An organic radical with 14 nuclei, in a field

An electron spin 1/2 has H = 300 Sᶻ + Σ A S·I (model values, MHz) with 1 × ³¹P (I = 1/2, A = 40), 2 × ¹H (I = 1/2, A = 30), 4 × ²H (I = 1, A = −6), 4 × ¹H (I = 1/2, A = −12), 1 × ¹H (I = 1/2, A = −15) and 2 × ¹H (I = 1/2, A = −20). Bound the lowest energy E at M = Sᶻ + Σ Iᶻ = −11/2, 1/2 and 13/2.

Bounds are rounded outwards (lower ones down, upper ones up), and the pieces' minima and the coefficients in Hψ/ψ are rounded down. Gains and percentages come from the printed bounds.

A star of bonds has no sign problem, so by Perron–Frobenius each group's total spin K is maximal in the lowest state, K = (1/2, 1, 4, 2, 1/2, 1). Give each a piece A S·K + βSᶻ − μm, with m = Sᶻ + Kᶻ. These sum to H − μM if Σβ = 300 + 5μ, and then E ≥ μM + the sum of their minima. Their lower Breit–Rabi levels are −A/4 − μm − ½√(A²(K+½)² + 2Aβm + β²), or AK/2 ± β/2 − μm in the stretched states m = ±(K+½). With μ = 0, β = (153, 147, 0, 0, 0, 0) gives E ≥ −89.072 − 91.232 − 12.000 − 12.000 − 3.750 − 10.000 = −218.054 at every M.

Barta's bound is E ≥ min Hψ/ψ for any ψ > 0, with the off-diagonal elements made negative. View a group as 2K qubits with n up, and take ψ = Π zⁿ. To the diagonal energy, flip-flops add −Σ|A|z(2K − n)/2 with the electron up, and −Σ|A|n/(2z) with it down.

M = −11/2. The basis state Sᶻ = −1/2, Kᶻ = (1/2, 1, −3, −2, −1/2, −1) gives E ≤ −(300 + 40×1/2 + 30×1 + 6×3 + 12×2 + 15×1/2 + 20×1)/2 = −209.75. With μ = 1.6 the minima are:
  A = 40, β = 133.2, at m = 0: −10 − ½√(40² + 133.2²) ≥ −79.539
  A = 30, β = 126.4, at m = 1/2: −7.5 − 0.8 − ½√(45² + 3792 + 126.4²) ≥ −82.114
  A = −6, β = 29, at m = −7/2: 1.5 + 5.6 − ½√(27² + 1218 + 29²) ≥ −19.301
  A = −12, β = 10.3, at m = −3/2: 3 + 2.4 − ½√(30² + 370.8 + 10.3²) ≥ −13.154
  A = −15, β = 3.7, at m = −1 (stretched): −3.75 − 1.85 + 1.6 ≥ −4.000
  A = −20, β = 5.4, at m = −1/2: 5 + 0.8 − ½√(30² + 108 + 5.4²) ≥ −10.303
So E ≥ −79.539 − 82.114 − 19.301 − 13.154 − 4.000 − 10.303 − 8.8 = −217.211. With z = (5.6, 5.6, 1.8, 1.3, 1.2, 1.2), Hψ/ψ is at least:
  electron up, Σn = 3: −224.65 + 132n₁ + 99n₂ + 2.4n₃ + 1.8n₄ + 1.5n₅ + 2n₆, least at (0, 0, 0, 2, 1, 0): −219.55
  electron down, Σn = 4: −162.75 − 23.572n₁ − 17.679n₂ + 1.333n₃ + 1.384n₄ + 1.25n₅ + 1.666n₆, least at (1, 2, 0, 0, 1, 0): −220.43
So E ≥ −220.43 by Barta. Diagonalizing 115 states certifies [−212.19853, −212.19852], with ⟨Kᶻ⟩ ≈ (0.49, 0.99, −3.01, −1.99, −0.50, −1.00).

M = 1/2. The basis state Sᶻ = −1/2, Kᶻ = (1/2, 1, 3, −2, −1/2, −1) gives E ≤ −(300 + 40×1/2 + 30×1 − 6×3 + 12×2 + 15×1/2 + 20×1)/2 = −191.75. With μ = 3.3 the minima are:
  A = 40, β = 99.3, at m = 0: −10 − ½√(40² + 99.3²) ≥ −63.527
  A = 30, β = 90.2, at m = 1/2: −7.5 − 1.65 − ½√(45² + 2706 + 90.2²) ≥ −65.867
  A = −6, β = 72, at m = 3/2: 1.5 − 4.95 − ½√(27² − 1296 + 72²) ≥ −37.425
  A = −12, β = 32.6, at m = −3/2: 3 + 4.95 − ½√(30² + 1173.6 + 32.6²) ≥ −20.052
  A = −15, β = 9.2, at m = −1 (stretched): −3.75 − 4.6 + 3.3 ≥ −5.050
  A = −20, β = 13.2, at m = −3/2 (stretched): −10 − 6.6 + 4.95 ≥ −11.650
So E ≥ −63.527 − 65.867 − 37.425 − 20.052 − 5.050 − 11.650 + 1.65 = −201.921. With z = (4.5, 4.5, 4.86, 1.66, 1.47, 1.31), Hψ/ψ is at least:
  electron up, Σn = 9: −255.955 + 110n₁ + 82.5n₂ + 11.58n₃ + 3.96n₄ + 3.525n₅ + 3.1n₆, least at (0, 0, 2, 4, 1, 2): −207.23
  electron down, Σn = 10: −162.75 − 24.445n₁ − 18.334n₂ + 2.382n₃ + 2.385n₄ + 2.397n₅ + 2.366n₆, least at (1, 2, 5, 0, 0, 2): −207.221
So E ≥ −207.23 by Barta. Diagonalizing 352 states certifies [−194.639, −194.638], with ⟨Kᶻ⟩ ≈ (0.49, 0.99, 2.95, −1.96, −0.49, −0.99).

M = 13/2. The basis state Sᶻ = −1/2, Kᶻ = (1/2, 1, 4, 2, 1/2, −1) gives E ≤ −(300 + 40×1/2 + 30×1 − 6×4 − 12×2 − 15×1/2 + 20×1)/2 = −157.25. With μ = 6.57 the minima are:
  A = 40, β = 76.85, at m = 0: −10 − ½√(40² + 76.85²) ≥ −53.319
  A = 30, β = 66, at m = 1/2: −7.5 − 3.285 − ½√(45² + 1980 + 66²) ≥ −56.505
  A = −6, β = 53, at m = 7/2: 1.5 − 22.995 − ½√(27² − 2226 + 53²) ≥ −39.606
  A = −12, β = 64, at m = 3/2: 3 − 9.855 − ½√(30² − 2304 + 64²) ≥ −32.798
  A = −15, β = 29, at m = 0: 3.75 − ½√(15² + 29²) ≥ −12.575
  A = −20, β = 44, at m = −1/2: 5 + 3.285 − ½√(30² + 880 + 44²) ≥ −22.195
So E ≥ −53.319 − 56.505 − 39.606 − 32.798 − 12.575 − 22.195 + 42.705 = −174.293. With z = (4.6, 5.5, 33, 17, 14, 3.3), Hψ/ψ is at least:
  electron up, Σn = 15: −1465.25 + 112n₁ + 97.5n₂ + 96n₃ + 96n₄ + 97.5n₅ + 23n₆, least at (0, 1, 8, 4, 0, 2): −169.75
  electron down, Σn = 16: −162.75 − 24.348n₁ − 17.728n₂ + 2.909n₃ + 5.647n₄ + 6.964n₅ + 6.969n₆, least at (1, 2, 8, 4, 1, 0): −169.73
So E ≥ −169.75 by Barta. Diagonalizing 61 states certifies [−161.2324, −161.2323], with ⟨Kᶻ⟩ ≈ (0.49, 0.99, 3.99, 1.95, 0.46, −0.90).

Each bound's distance from the upper end of E's enclosure, relative to that end's gain below the basis state. The last two bounds optimize a log ψ that is quadratic in the n's:
M | gain | pieces | Barta | quadratic, lower | quadratic, upper
−11/2 | 2.44852 | 205% | 336% | −212.83 (26%) | −212.19779 (0.030%)
1/2 | 2.888 | 252% | 436% | −195.46 (28%) | −194.621 (0.59%)
13/2 | 3.9823 | 328% | 214% | −161.47 (6.0%) | −161.2297 (0.065%)